He₂³⁺ at a bond length of 8, lowest δu state: bounding the mean square distance from the axis from both sides by a moment bootstrap

An electron moves around two fixed nuclei on the z axis: A, of charge 2, at z = −4, and B, of charge 2, at z = 4. Its distances are a from A and b from B. E is the lowest level with angular momentum 2 about the z axis that is odd in z. In atomic units, without the constant Coulomb energy between A and B,
  H = −∇²/2 + V, with V = −2/a − 2/b.
Take it as known from a trial state that E ≤ −0.427592. The trial state's other means are not bounds, however. The task is to bound the mean square distance from the axis in the exact state, without a basis set.

Use the prolate spheroidal coordinates λ = (a + b)/8 and μ = (a − b)/8, and let p = λ² − μ², so that λ ≥ 1, −1 ≤ μ ≤ 1 and V = −λ/p. The lowest state is unique and has no nodes beyond those that its symmetry forces, so it is χ times a function of λ and μ that is even in μ, where χ = (x + iy)²z. As ∇²χ = 0, ∇²(χf) = χΔf, where Δf = ∇²f + 2∇χ·∇f/χ. Then
  |∇λ|² = (λ² − 1)/(16p), |∇μ|² = (1 − μ²)/(16p), ∇λ·∇μ = 0, Δλ = λ/(2p) − 1/(8λp), Δμ = 1/(8μp) − μ/(2p).
The quantity to bound is the mean of O = −16 + 16λ² + 16μ² − 16λ²μ². In the trial state, which comes from a large variational calculation, this mean is about 19.7 (computed).

Let ψ be the lowest state, ⟨X⟩ the mean of X with weight |ψ|², and g = ∇ ln(ψ/χ). For any function f, ⟨f(H − E)⟩ = 0, which after integrating by parts reads
  ⟨f|g|²/2 + f(V − E) − Δf/4⟩ = 0.
For any vector field Y, integrating by parts gives
  ⟨Y·g + div Y/2⟩ = 0,
where div includes the weight |χ|², so that div(h∇v) = ∇h·∇v + hΔv. Here Y and ∇f must stay bounded near the charges, have no jumps, and grow at most like a power, so that no boundary term is left. The bootstrap keeps a few of these identities, forgets that they come from a wave function, and allows any probability distribution of the configuration and of g that satisfies them. The bound is the most extreme mean of any allowed distribution. An identity that this distribution already satisfies can't improve it alone. One that it violates may not either, if other distributions tie with it. To prove a bound, add the identities with multipliers, so that f and Y become sums. Completing the square in g gives
  ⟨f(V − E) − Δf/4 + div Y/2 − |Y|²/(2f)⟩ ≤ 0, provided that f ≥ 0.
As f ≥ 0, this stays true with E raised to −0.427592. Call the function in these brackets U. Then if O + U ≥ C everywhere, ⟨O⟩ ≥ C, and if O − U ≤ C everywhere, ⟨O⟩ ≤ C. “Proved” means that this was verified rigorously for all configurations by Bernstein subdivision. Proved bounds are rounded outwards. Limits are for ε → 0⁺, and a vanishing probability can still add to a mean that is large there. The distributions are rounded, so they meet even the kept identities only to within about 3% of their terms.

Each round scans a list of 26 simple identities for single additions, taking each f with its matching Y. It also looks for groups, by adding all the identities up to some degree and, if they gain, dropping the least useful in turn. It sets aside additions that gain too little, are numerically doubtful, or would bring more than 6 new identities or 14 in all. Of the rest it keeps the one with the largest estimate of ln(old gap/new gap)/(n + 1), even if another has a better bound. Here n is the number of identities added, and the gap is to the trial state's mean of O. Any other additions shown are picked afterwards, and only if their bounds are worse and don't nearly tie. The tests on the distributions also come afterwards, and play no part in the choice.

First the lower bound. Start with (1) and (2):
  (1) f = 1: ⟨|g|²⟩/2 − ⟨λ/p⟩ − E = 0.
  (2) Y = ∇λ: ⟨∇λ·g⟩ + ⟨λ/p⟩/4 − ⟨1/(λp)⟩/16 = 0.
These alone give nothing beyond the range of O itself (computed).

Round 1. Some of the candidate identities:
  (3) f = λμ²: ⟨λμ²|g|²⟩/2 − 3⟨λ/p⟩/32 + ⟨μ²/(λp)⟩/32 + 5⟨λμ²/p⟩/32 − ⟨λ²μ²/p⟩ − E⟨λμ²⟩ = 0.
  (4) Y = λμ²∇λ: ⟨λμ²∇λ·g⟩ + 9⟨λ²μ²/p⟩/32 − 3⟨μ²/p⟩/32 = 0.
  (5) f = λ: ⟨λ|g|²⟩/2 + ⟨1/(λp)⟩/32 − ⟨λ/p⟩/8 − ⟨λ²/p⟩ − E⟨λ⟩ = 0.
  (6) Y = λ∇λ: ⟨λ∇λ·g⟩ + 9⟨λ²/p⟩/32 − 3⟨1/p⟩/32 = 0.
  (7) f = λ²: ⟨λ²|g|²⟩/2 + 3⟨1/p⟩/32 − 9⟨λ²/p⟩/32 − ⟨λ³/p⟩ − E⟨λ²⟩ = 0.
  (8) Y = λ²∇λ: ⟨λ²∇λ·g⟩ + 5⟨λ³/p⟩/16 − ⟨λ/p⟩/8 = 0.
  (9) f = λμ⁴: ⟨λμ⁴|g|²⟩/2 − 5⟨λμ²/p⟩/16 + ⟨μ⁴/(λp)⟩/32 + 9⟨λμ⁴/p⟩/16 − ⟨λ²μ⁴/p⟩ − E⟨λμ⁴⟩ = 0.
  (10) Y = λμ⁴∇λ: ⟨λμ⁴∇λ·g⟩ + 9⟨λ²μ⁴/p⟩/32 − 3⟨μ⁴/p⟩/32 = 0.
  (11) Y = μ∇μ: ⟨μ∇μ·g⟩ + 3⟨1/p⟩/32 − 9⟨μ²/p⟩/32 = 0.
Adding identities to those kept so far would give (computed):
  (3) and (4): no gain (meaning under about 1% of what is left to gain)
  (5) and (6): no gain
  (7) and (8): no gain
  (9) and (10): ⟨O⟩ ≥ 8.4
  (11): no gain
Keep (9) and (10). Leaving one of them out would give, for example (computed):
  (9) alone: no gain
With f = 27 + 144λμ⁴ and Y = (200 + 500λμ⁴)∇λ, ⟨O⟩ ≥ 8.1 is proved.
The allowed distribution with the smallest ⟨O⟩ is about this one (computed), which no wave function has:
  probability 0.921 at λ = 1.41, μ = 0.65 (3.0 from B), with g = −5.15∇λ
  probability 0.079 at λ = 2.1, μ = 1 (on the axis, 4.4 from B), with g = −3.79∇λ
  probability 0.11ε at λ = 1 + ε, μ = 1 (at B), with g = −4.09∇λ

Round 2. Some of the candidate identities, tested on this distribution with E = −0.427592:
  (12) Y = λμ∇μ: ⟨λμ∇μ·g⟩ + 3⟨λ/p⟩/32 − 9⟨λμ²/p⟩/32 = 0.
    Here the left side is 0 + 0.087 − 0.128 ≈ −0.041.
  (11) as above.
    Here the left side is 0 + 0.0625 − 0.0919 ≈ −0.0294.
  (3) as above.
    Here the left side is 0.361 − 0.087 + 0.008 + 0.071 − 0.651 + 0.306 ≈ 0.008.
  (4) as above.
    Here the left side is −0.151 + 0.183 − 0.031 ≈ 0.001.
  (5) as above.
    Here the left side is 0.75 + 0.02 − 0.12 − 1.33 + 0.63 ≈ −0.05.
  (6) as above.
    Here the left side is −0.303 + 0.373 − 0.062 ≈ 0.008.
  (7) as above.
    Here the left side is 1.11 + 0.06 − 0.37 − 1.92 + 0.93 ≈ −0.19.
  (8) as above.
    Here the left side is −0.454 + 0.600 − 0.117 ≈ 0.029.
Adding identities to those kept so far would give (computed):
  (12): ⟨O⟩ ≥ 13.3
  (11): ⟨O⟩ ≥ 12.9
  (3) and (4): no gain
  (5) and (6): no gain
  (7) and (8): no gain
Keep (12). With f = 366 + 6λμ⁴ and Y = (1500 − 20λμ⁴)∇λ − 500λμ∇μ, ⟨O⟩ ≥ 13 is proved.
The allowed distribution with the smallest ⟨O⟩ is about this one (computed), which no wave function has:
  probability 0.975 at λ = 1.56, μ = 0.63 (3.7 from B), with g = −4.07∇λ + 1.34∇μ
  probability 0.022 at λ = 3.4, μ = 1 (on the axis, 9.6 from B), with g = −3.71∇λ + 4.4∇μ
  probability 0.003 at λ = 1, μ = 0.97 (between A and B, 0.12 from B), with g = −3.99∇λ + 1.31∇μ
  probability 0.0043ε at λ = 1/ε + 1, μ = 1 (far away, on the axis, on the side of B), with g = 3.3∇λ + 83.3∇μ

Round 3. Some of the candidate identities, tested on this distribution with E = −0.427592:
  (11) as above.
    Here the left side is 0.0155 + 0.0498 − 0.0675 ≈ −0.0022.
  (13) f = μ²: ⟨μ²|g|²⟩/2 − 3⟨1/p⟩/32 + 9⟨μ²/p⟩/32 − ⟨λμ²/p⟩ − E⟨μ²⟩ = 0.
    Here the left side is 0.157 − 0.050 + 0.067 − 0.351 + 0.176 ≈ −0.001.
  (5) as above.
    Here the left side is 0.61 + 0.01 − 0.10 − 1.24 + 0.69 ≈ −0.03.
  (6) as above.
    Here the left side is −0.289 + 0.349 − 0.050 ≈ 0.010.
Adding identities to those kept so far would give (computed):
  (11) and (13): ⟨O⟩ ≥ 15.2
  (5) and (6): ⟨O⟩ ≥ 14.0
Keep (11) and (13). Leaving one of them out would give, for example (computed):
  (11) alone: ⟨O⟩ ≥ 13.7
  (13) alone: no gain
With f = 550 + 110μ² + 9λμ⁴ and Y = (2380 − 30λμ⁴)∇λ + (200λμ − 1300μ)∇μ, ⟨O⟩ ≥ 15 is proved.
The allowed distribution with the smallest ⟨O⟩ is about this one (computed), which no wave function has:
  probability 0.856 at λ = 1.64, μ = 0.58 (4.2 from B), with g = −4.03∇λ + 0.96∇μ
  probability 0.082 at λ = 1.97, μ = 1 (on the axis, 3.9 from B), with g = −3.42∇λ + 1.34∇μ
  probability 0.062 at λ = 1, μ = 0.65 (between A and B, 1.4 from B), with g = −3.97∇λ + 1.2∇μ
  probability 0.032ε at λ = 1 + ε, μ = 1 (at B), with g = −3.51∇λ + 1.64∇μ
  probability 0.0044ε at λ = 1/ε + 1, μ = 1 (far away, on the axis, on the side of B), with g = 3.3∇λ − 22.2∇μ

Round 4. Some of the candidate identities, tested on this distribution with E = −0.427592:
  (7) as above.
    Here the left side tends to +∞.
  (8) as above.
    Here the left side tends to +∞.
  (14) f = λ³: ⟨λ³|g|²⟩/2 + 3⟨λ/p⟩/16 − 15⟨λ³/p⟩/32 − ⟨λ⁴/p⟩ − E⟨λ³⟩ = 0.
    Here the left side tends to +∞.
  (15) Y = λ³∇λ: ⟨λ³∇λ·g⟩ + 11⟨λ⁴/p⟩/32 − 5⟨λ²/p⟩/32 = 0.
    Here the left side tends to +∞.
  (5) as above.
    Here the left side is 0.59 + 0.01 − 0.10 − 1.21 + 0.70 ≈ −0.01.
  (6) as above.
    Here the left side is −0.288 + 0.341 − 0.048 ≈ 0.005.
  (16) Y = μ²∇λ: ⟨μ²∇λ·g⟩ + ⟨λμ²/p⟩/4 − ⟨μ²/(λp)⟩/16 = 0.
    Here the left side is −0.0696 + 0.0795 − 0.0094 ≈ 0.0005.
Adding identities to those kept so far would give (computed):
  (7) and (8): ⟨O⟩ ≥ 15.4
  (14) and (15): ⟨O⟩ ≥ 15.4
  (5) and (6): ⟨O⟩ ≥ 15.5
  (16): no gain
  (5), (7) and (14): ⟨O⟩ ≥ 17.7
Keep (5), (7) and (14). Leaving one of them out would give, for example (computed):
  (5) and (14) alone: ⟨O⟩ ≥ 15.6
  (5) and (7) alone: ⟨O⟩ ≥ 15.5
With f = 689.8 + 410λ − 200λ² + 140μ² + 30λ³ − 38λμ⁴ and Y = (3960 − 230λμ⁴)∇λ + (220λμ − 2000μ)∇μ, ⟨O⟩ ≥ 17.67 is proved.

Now the upper bound. Start with (1) and (2).
No bound is found with these alone, so the search first adds (14) and (15).
With f = 37λ³ − 37 and Y = (110λ³ − 20)∇λ, ⟨O⟩ ≤ 35 is proved.

Round 1. Adding identities to those kept so far would give (computed):
  (16): ⟨O⟩ ≤ 29.5
  (11): ⟨O⟩ ≤ 23.7
  (5) and (6): ⟨O⟩ ≤ 28.0
Keep (11). With f = 215 + 68λ³ and Y = (898 + 250λ³)∇λ − 600μ∇μ, ⟨O⟩ ≤ 23.9 is proved.
The allowed distribution with the largest ⟨O⟩ is about this one (computed), which no wave function has:
  probability 0.56 at λ = 1.92, μ = 0 (in the midplane), with g = −3.83∇λ
  probability 0.27 at λ = 1.71, μ = 1 (on the axis, 2.8 from B), with g = −3.87∇λ + 1.1∇μ
  probability 0.17 at λ = 1, μ = 0.44 (between A and B, 2.2 from B), with g = −4.06∇λ + 0.93∇μ

Round 2. Some of the candidate identities, tested on this distribution with E = −0.427592:
  (17) Y = λ²μ²∇λ: ⟨λ²μ²∇λ·g⟩ + 5⟨λ³μ²/p⟩/16 − ⟨λμ²/p⟩/8 = 0.
    Here the left side is −0.191 + 0.232 − 0.035 ≈ 0.006.
  (12) as above.
    Here the left side is 0.0043 + 0.0696 − 0.0790 ≈ −0.0051.
  (18) f = λ²μ²: ⟨λ²μ²|g|²⟩/2 − 3⟨λ²/p⟩/32 + 3⟨μ²/p⟩/32 − ⟨λ³μ²/p⟩ − E⟨λ²μ²⟩ = 0.
    Here the left side is 0.370 − 0.111 + 0.017 − 0.742 + 0.352 ≈ −0.114.
  (16) as above.
    Here the left side is −0.0653 + 0.0702 − 0.0077 ≈ −0.0028.
  (6) as above.
    Here the left side is −0.299 + 0.332 − 0.047 ≈ −0.014.
Adding identities to those kept so far would give (computed):
  (12): ⟨O⟩ ≤ 23.1
  (17) and (18): ⟨O⟩ ≤ 21.5
  (16): ⟨O⟩ ≤ 23.6
  (6): ⟨O⟩ ≤ 23.0
Keep (17) and (18). Leaving one of them out would give, for example (computed):
  (17) alone: ⟨O⟩ ≤ 23.6
  (18) alone: ⟨O⟩ ≤ 22.8
With f = 6.7 + 51λ³ − 30λ²μ² and Y = (35 + 180λ³ − 70λ²μ²)∇λ − 160μ∇μ, ⟨O⟩ ≤ 21.55 is proved.
The allowed distribution with the largest ⟨O⟩ is about this one (computed), which no wave function has:
  probability 0.63 at λ = 1.77, μ = 0.76 (4.0 from B), with g = −3.85∇λ + 0.52∇μ
  probability 0.23 at λ = 2.1, μ = 0 (in the midplane), with g = −3.55∇λ
  probability 0.14 at λ = 1, μ = 0.58 (between A and B, 1.7 from B), with g = −4.02∇λ + 1.95∇μ

Round 3. Some of the candidate identities, tested on this distribution with E = −0.427592:
  (13) as above.
    Here the left side is 0.147 − 0.048 + 0.060 − 0.323 + 0.176 ≈ 0.012.
  (16) as above.
    Here the left side is −0.0731 + 0.0808 − 0.0095 ≈ −0.0018.
  (6) as above.
    Here the left side is −0.307 + 0.341 − 0.048 ≈ −0.014.
  (12) as above.
    Here the left side is 0.0144 + 0.0710 − 0.0909 ≈ −0.0055.
Adding identities to those kept so far would give (computed):
  (13) and (16): ⟨O⟩ ≤ 21.05
  (6): ⟨O⟩ ≤ 20.69
  (12): ⟨O⟩ ≤ 20.95
Keep (6). With f = 58.1 + 45.8λ³ − 32λ²μ² and Y = (298 − 90λ + 168λ³ − 60λ²μ²)∇λ − 200μ∇μ, ⟨O⟩ ≤ 20.73 is proved.
The allowed distribution with the largest ⟨O⟩ is about this one (computed), which no wave function has:
  probability 0.771 at λ = 1.63, μ = 0.61 (4.1 from B), with g = −3.65∇λ + 0.54∇μ
  probability 0.089 at λ = 2.33, μ = 0 (in the midplane), with g = −3.47∇λ
  probability 0.071 at λ = 2.1, μ = 1 (on the axis, 4.4 from B), with g = −4.1∇λ + 0.59∇μ
  probability 0.062 at λ = 1, μ = 0.6 (between A and B, 1.6 from B), with g = −3.84∇λ + 1.3∇μ
  probability 0.007 at λ = 4, μ = 0 (in the midplane), with g = −3.58∇λ

Round 4. Some of the candidate identities, tested on this distribution with E = −0.427592:
  (5) as above.
    Here the left side is 0.54 + 0.01 − 0.09 − 1.18 + 0.73 ≈ 0.01.
  (8) as above.
    Here the left side is −0.528 + 0.621 − 0.091 ≈ 0.002.
  (12) as above.
    Here the left side is 0.0101 + 0.0685 − 0.0797 ≈ −0.0011.
  (10) as above.
    Here the left side is −0.0670 + 0.0643 − 0.0075 ≈ −0.0102.
  (7) as above.
    Here the left side is 0.98 + 0.04 − 0.33 − 1.99 + 1.29 ≈ −0.01.
Adding identities to those kept so far would give (computed):
  (5): no gain
  (8): ⟨O⟩ ≤ 20.62
  (12): ⟨O⟩ ≤ 20.59
  (10): ⟨O⟩ ≤ 20.45
  (7) and (8): ⟨O⟩ ≤ 20.59
Keep (10). With f = 38 + 49.02λ³ − 26λ²μ² and Y = (219 − 80λ + 180λ³ − 20λ²μ² − 50λμ⁴)∇λ − 180μ∇μ, ⟨O⟩ ≤ 20.48 is proved.

Together, 17.67 ≤ ⟨O⟩ ≤ 20.48.